The transverse-field Ising model on an elongated pentagonal bipyramid, at Γ = 2

With Pauli matrices on 12 sites, H = C − Γ Σ Xᵢ and C = Σ J ZᵢZⱼ over 25 bonds:
J = 2 on 1–2, 1–5, 2–3, 3–4, 4–5, 6–7, 6–10, 7–8, 8–9, 9–10
J = −1 on 1–6, 1–11, 2–7, 2–11, 3–8, 3–11, 4–9, 4–11, 5–10, 5–11, 6–12, 7–12, 8–12, 9–12, 10–12
Bound the lowest energy E₀.

Bounds are rounded outwards (lower ones down, upper ones up), and the values g(b) are rounded down before they are summed. Errors come from the printed bounds.

C is least, −19, in 10 configurations, such as {1,3,6,8} down, which frustrates 1–11, 3–11, 4–5, 6–12, 8–12, 9–10. So −19 − 12×2 = −43 ≤ E₀ ≤ −24, the energy with every X = 1. Give each site half of its bonds' energy, of size at most ½Σ|J|. Xᵢ anticommutes with that, so E₀ ≥ −2×√(2² + 2.5²) − 10×√(2² + 3²) ≥ −42.459. That ignores frustration. Sharing out only 0.45C, and bounding the rest by C's minimum, E₀ ≥ −0.55×19 − 2×√(2² + 1.125²) − 10×√(2² + 1.35²) ≥ −39.170.

No off-diagonal element is positive, so E₀ ≥ min Hψ/ψ over configurations, for any ψ > 0 (Barta). Take ψ = r^(C/2) with r = 0.837. If flipping site i raises C by 2bᵢ, then Hψ/ψ = Σ g(bᵢ) with g(b) = −b/2 − 2×0.837ᵇ, which is at least −3.688 at b = 6, −3.322 at 5, −2.982 at 4, −2.673 at 3, −2.402 at 2, −2.174 at 1, −2 at 0, −1.89 at −1, −1.855 at −2, −1.911 at −3, −2.076 at −4, −2.369 at −5, −2.817 at −6. The worst configuration at 7 of the 23 values of C:
C | configurations | down spins of the worst | Hψ/ψ
−19 | 10 | {1,3,6,8} | 2g(6) + 4g(4) + 4g(2) + 2g(1) ≥ −33.26
−17 | 40 | {1,3,6,8,11} | 3g(6) + 3g(4) + 2g(2) + g(1) + 2g(0) + g(−1) ≥ −32.878
−15 | 70 | {1,2,4,6,7,9} | 4g(6) + 2g(4) + 4g(0) + 2g(−1) ≥ −32.496
−5 | 410 | {1,6,8,11} | 2g(6) + g(4) + 3g(2) + g(1) + 2g(0) + g(−3) + g(−4) + g(−6) ≥ −30.542
3 | 350 | {3,6,7,9,11} | g(6) + 2g(4) + g(2) + g(−1) + 4g(−2) + g(−3) + g(−4) + g(−6) ≥ −28.168
11 | 130 | {6,7,9,11} | 2g(6) + g(2) + g(−1) + 2g(−2) + 2g(−4) + g(−5) + 3g(−6) ≥ −30.35
35 | 2 | {6…11} | 2g(−5) + 10g(−6) ≥ −32.908
The other 16 values of C give at least −32.206, so Barta's bound is E₀ ≥ −33.26.

The eigenvector certifies −30.39104 ≤ E₀ ≤ −30.39103. It has mean X ≈ 0.76, and weight ≈ 0.089 on the 10 minima of C. Optimized Barta and Rayleigh bounds, with sizes counted after symmetry, and errors from that upper end relative to the 6.39103 that it gains below −24:
  log ψ ∝ C (1 parameter): −33.224 (44%) and −30.034 (5.6%)
  a weight per bond (3 parameters): −32.612 (35%) and −30.196 (3.1%)
  + ZᵢZⱼ at distance 2 (6 parameters): −31.118 (11%) and −30.367 (0.38%)
  + all ZᵢZⱼ (8 parameters): −30.945 (8.7%) and −30.373 (0.28%)
  + any function of each bᵢ (14 parameters): −30.612 (3.5%) and −30.3844 (0.10%)
Minimizing ⟨H⟩ subject only to ⟨O†O⟩ ≥ 0 needs no enumeration. It gives −31.628 (19%; 26 moments) with O spanned by 1 and single Paulis, −31.628 (19%; 59 moments) with bond ZZ too and −30.825 (6.8%; 384 moments, 0.7 s) with all bond strings.

The two simple lower bounds at other fields, each retuned, with wC shared out among the sites and the rest bounded by C's minimum:
Γ | w | anticommutation ≥ | r | Barta ≥ | E₀ ≤
0.25 | 0.05 | −21.53 | 0.61 | −19.85 | −19.17
1 | 0.2 | −29.10 | 0.761 | −24.57 | −22.46
3 | 0.65 | −49.26 | 0.8757 | −43.22 | −40.32
10 | 1 | −125.02 | 0.9542 | −122.77 | −121.32